Bounds on the spread of a 1b₂ hole in aminoborane

Aminoborane, H₂BNH₂, has the twofold axis z pointing from B to N, and its two ends twisted by τ from the planar (yz) form. It has B–H = 1.21 Å, B–N = 1.39 Å, N–H′ = 1.01 Å, ∠HBN = 119°, ∠H′NB = 123° and τ = 0°. Ĥ is the Coulomb Hamiltonian of 10 electrons (6 more are frozen) in 9 orbitals: 4a₁² 1b₂² 5a₁² 2b₂² 1b₁² of Hartree–Fock (RHF) in cc-pVDZ, and the lowest 4 of the 6 virtual combinations closest to the STO-3G space. Its rounded integrals define a finite-basis problem, not the continuum one. Energies are in eV, with totals counted from E(RHF) = −81.499 Eh. The Fock levels are 4a₁ −19.38 (43% on N), 1b₂ −18.50 (54% on N), 5a₁ −14.87 (39% on B), 2b₂ −12.41 (54% on H), 1b₁ −11.84 (84% on N), 2b₁ 8.03 (84% on B), 6a₁ 14.95 (54% on H′), 3b₂ 15.64 (43% on H′) and 7a₁ 17.52 (53% on B). Percentages are uncertified weights of orbitals on sets of like atoms and, below, of vectors in excitations i → a of the RHF determinant (only the largest are listed).

ψ is the lowest of 1408 ¹A₁ states (in C₂v). An electron is suddenly removed from 1b₂. Bound the probability F(t) that the ion is left less than t above ψ, from k Lanczos steps on the normalized hole state. Their diagonal and off-diagonal elements a_k and b_k are fixed by its first 2k energy moments (ψ comes from an untimed, verified diagonalization). Bounds are rounded outwards. Widths are taken from the printed bounds; other table entries, intermediate steps and diagnostics use unrounded values.

The 1b₂ spin orbital has occupation 0.9949, and its hole spreads over 2252 ²B₂ states with mean a₁ = 18.981, against Koopmans' 18.50. The variance, b₁² = 4.419², is 50% 1b₂ 1b₁ → 2b₁, 11% 1b₂² → 3b₂ and 9.6% 2b₂ 1b₁ → 2b₁. By Cantelli, F(11) ≤ 4.419²/(4.419² + 7.981²) ≈ 0.235 and F(35) ≥ 16.019²/(4.419² + 16.019²) ≈ 0.929.

With a₂ = 37.257 and b₂ = 9.780, the orthonormal polynomials at t = 23 are p₁ = 4.019/4.419 = 0.9095 and p₂ = (−14.257×0.9095 − 4.419)/9.780 = −1.7777. So a line at 23 can hold at most 1/(1 + 0.9095² + 1.7777²) ≈ 0.201. It does so when the Lanczos matrix is extended to 3×3 with the diagonal element 23 − 9.780×0.9095/(−1.7777) ≈ 28.0, which gives the rounded weights 0.7773 at 17.2, 0.2005 at 23 and 0.0222 at 44. By the Chebyshev–Markov–Stieltjes inequalities, its weight below t, without and with that line, encloses the true one: F(23) is in [0.777, 0.978]. No gap is needed.

The chain goes on with (a, b) = (51.4, 16.2), (56.2, 25.1), …, and 32 steps take 180 ms. The table bounds F(t), and its last row the most that any cell of a fine partition of the energy axis can hold:
t | k = 1 | k = 2 | k = 4 | k = 8 | k = 16 | k = 32
11 | [0, 0.235] | [0, 0.043] | [0, 0.004] | [0, 0.001] | [0, 0.001] | [0, 0.001]
15 | [0, 0.553] | [0, 0.230] | [0, 0.035] | [0, 0.012] | [0, 0.002] | [0, 0.001]
17 | [0, 0.833] | [0, 0.701] | [0, 0.373] | [0, 0.253] | [0, 0.020] | [0, 0.001]
19 | [0, 1] | [0.144, 0.971] | [0.621, 0.938] | [0.709, 0.931] | [0.872, 0.896] | [0.891, 0.893]
21 | [0.172, 1] | [0.600, 0.975] | [0.847, 0.942] | [0.864, 0.937] | [0.884, 0.919] | [0.891, 0.893]
23 | [0.452, 1] | [0.777, 0.978] | [0.886, 0.948] | [0.896, 0.942] | [0.915, 0.938] | [0.936, 0.937]
27 | [0.766, 1] | [0.882, 0.985] | [0.908, 0.967] | [0.918, 0.955] | [0.933, 0.940] | [0.936, 0.937]
35 | [0.929, 1] | [0.935, 1] | [0.944, 0.998] | [0.951, 0.996] | [0.971, 0.992] | [0.982, 0.991]
any one line | ≤ 1 | ≤ 0.97 | ≤ 0.93 | ≤ 0.91 | ≤ 0.90 | ≤ 0.86

Diagonalization (uncertified) finds the main lines 0.86 at 17.67 (86% 1b₂ hole), 0.035 at 18.40 (90% 2b₂ 1b₁ → 2b₁), 0.045 at 22.05 (81% 2b₂ 1b₁ → 2b₁) and 0.020 at 33.19 (31% 1b₂ 1b₁ → 2b₁). By k = 32, at least 14% of the 1b₂ hole is provably outside its strongest line.

For each hole, the same bounds on F at a window's two ends bound the weight in it:
hole | occupation | a₁ | b₁ | k | heaviest Ritz line | window | weight in it
4a₁ | 0.996 | 19.67 | 4.55 | 32 | 0.864 at 18.26 | 16 to 20 | [0.863, 0.864]
1b₂ | 0.995 | 18.98 | 4.42 | 32 | 0.856 at 17.67 | 16 to 20 | [0.891, 0.892]
5a₁ | 0.995 | 15.03 | 4.37 | 32 | 0.946 at 14.07 | 12 to 16 | [0.945, 0.947]
2b₂ | 0.996 | 12.47 | 4.19 | 32 | 0.951 at 11.61 | 10 to 14 | [0.950, 0.951]
1b₁ | 0.992 | 12.22 | 5.04 | 32 | 0.946 at 11.07 | 9 to 13 | [0.945, 0.946]